Two-dimensional He: finding a lower bound with a short, complete proof

Electrons 1 and 2 move in the xy plane around a fixed nucleus of charge 2. Their distances from it are a and b, and from each other u, and ∇ acts on the coordinates of both. E is the ground-state energy. In atomic units
  H = −∇²/2 + V, with V = −2/a − 2/b + 1/u.
A large variational calculation gives E ≈ −11.8998 (computed), and the continuum starts at −8. The task is to prove a lower bound without a basis set.

Use Hylleraas's coordinates s = a + b, t = a − b and u. Let p = ab, and let c = (a² + b² − u²)/(2ab) be the cosine of the angle at the nucleus. So V = 1/u − 2s/p, and the configurations are |t| ≤ u ≤ s. The lowest state is unique and has no nodes, so it is a function of s, t and u that is even in t. With Δ = ∇²,
  |∇s|² = 2, |∇t|² = 2, |∇u|² = 2, ∇s·∇t = 0, ∇s·∇u = s(1 − c)/u, ∇t·∇u = t(1 + c)/u, Δs = s/p, Δt = −t/p, Δu = 2/u.

The local energy of φ = exp(−S) is
  W = Hφ/φ = V + ΔS/2 − |∇S|²/2.
For any state ψ of this form, integration by parts gives ⟨ψ|H − W|ψ⟩ = ∫|∇ψ − ψ∇φ/φ|²/2 ≥ 0, so E ≥ inf W (Barta's inequality). Here S must be finite inside the region. It may have cusps, but no kink across a surface, which would add a delta function to W. To be checked by hand, the proof must be short, so allow at most 30 terms in the numerator of W minus a constant, as one fraction in s, t and u. Limits are for ε → 0⁺. Proved bounds are rounded outwards.

A beam search adds simple terms to S one at a time, within that limit, with constants sized from the variational calculation. At each step it keeps up to three forms of S, judged by their gap to the computed E and the length of the numerator, and in all it tries about 80. The steps below retrace the winning form, and show in hindsight that all but the last fall short of the final bound. Each new term is compared with others that are picked afterwards, from those that do clearly worse, or from the best few of those that are too long for the search.

Start with S = αs, for which
  W = 1/u − α² + (α − 4)s/(2p).
A search over simple configurations finds a few that bound inf W from above.
  At s = 1/ε + ε, t = 1/ε, u = 1/ε + ε (electron 2 at the nucleus, electron 1 far away, in line on opposite sides of the nucleus), εW tends to C₁ = α − 4, which must not be negative.
  At s = 3/ε, t = 1/ε, u = 2/ε (both far away, 76° apart as seen from the nucleus), W tends to W₁ = −α².
So inf W ≤ W₁ + 6C₁ = −α² + 6α − 24 = −15 − (α − 3)². Whatever the coefficients, that is at most −15.

Some candidates for a term βf, with all the coefficients optimized (computed):
  f | terms in the numerator | best β | inf W
  t⁴/s³ | 12 | −0.028 | −15.3
  ln(0.5 + s²) | 17 | no gain (meaning under about 1% of what is left to gain)
  t²/u | 12 | −0.15 | −14.9
  t²/(0.3 + s)² | 34 | no gain
Another candidate within the limit, ln(0.5 + a) + ln(0.5 + b), does better at this step. But the winning form has f = t²/u, for which Δf = −2t²(1 + 2c)/u³ + 4/u − 2t²/(up), so that S = αs + βt²/u and
  W = −2βt²(1 + c)/u³ + βt²/u³ + (2β + 1)/u − α² + αβst²(1 − c)/u³ + (α − 4)s/(2p) + 2β²t⁴(1 + c)/u⁴ − β²t⁴/u⁴ − βt²/(up) − 4β²t²/u².
A search over simple configurations finds a few that bound inf W from above.
  At s = ε, t = 0, u = ε (both at the nucleus, in line on opposite sides of the nucleus), εW tends to C₁ = 2α + 2β − 7, which must not be negative.
  At s = 1/ε + 0.2, t = 1/ε, u = 1/ε + 0.2 (electron 1 far away, in line on opposite sides of the nucleus), W tends to W₁ = −α² + 2αβ − 5β² + 5α − 10β − 20.
So inf W ≤ W₁ + C₁ = −α² + 2αβ − 5β² + 7α − 8β − 27 = −235/16 − (2α − 2β − 7)²/4 − (8β + 1)²/16. Whatever the coefficients, that is at most −14.6.

Some candidates for a term γf, with all the coefficients optimized (computed):
  f | terms in the numerator | best γ | inf W
  ln(0.3 + s − u) | 46 | 0.056 | −14.1
  ln(1 + u) | 30 | 0.045 | −14.9
  t⁴/s³ | 23 | 0.0049 | −14.9
  ln(1 + s) | 30 | 0.20 | −14.5
  u | 14 | −0.14 | −14.0
The winning form has f = u, for which Δf = 2/u, so that S = αs + βt²/u + γu.
The optimum has α ≈ 3.73, β ≈ −0.142 and γ ≈ −0.142. To leave room to round the coefficients, aim for E ≥ −14.3.

Round the coefficients to fractions one at a time, optimizing the rest again. Repeat with larger denominators, and keep the shortest proof found. With S = 15s/4 − 3t²/(20u) − 3u/20,
  ∂S/∂s = 15/4
  ∂S/∂t = −3t/(10u)
  ∂S/∂u = 3t²/(20u²) − 3/20
  ΔS = 3t²(1 + 2c)/(10u³) − 9/(10u) + 15s/(4p) + 3t²/(10up)
Multiply W + 14.3 by D = 400u⁴(s² − t²), which is positive, one part at a time:
  D(V + 14.3) = 400s²u³ − 3200su⁴ − 400t²u³ + 5720s²u⁴ − 5720t²u⁴
  DΔS/2 = 180s²t²u − 180s²u³ + 3000su⁴ + 60t⁴u + 180t²u³
  D|∇S|²/2 = 5625u⁴(s² − t²) − 450su(u² − t²)² + 36t²u²(s² − t²) + 36t²(s² − u²)(u² − t²) + 9(s² − t²)(u² − t²)²
    = −27s²t⁴ + 54s²t²u² + 5634s²u⁴ − 450st⁴u + 900st²u³ − 450su⁵ − 9t⁶ + 18t⁴u² − 5670t²u⁴
  N = D(W + 14.3) = 180s²t²u + 220s²u³ − 200su⁴ + 60t⁴u − 220t²u³ + 27s²t⁴ − 54s²t²u² + 86s²u⁴ + 450st⁴u − 900st²u³ + 450su⁵ + 9t⁶ − 18t⁴u² − 50t²u⁴
Take out squares, and factors that can't be negative in any configuration:
  N = 40u²(5su + t²)(s − u) + 59u⁴(s² − t²) + 9(3s² + 50su + t²)(u² − t²)² + 180t²u(s² − u²) + 20u(su − t²)² + 40t⁴u
In the final forms, every term is a product of squares and of factors that are nonnegative in the allowed ranges, so W ≥ −14.3 everywhere, and E ≥ −14.3.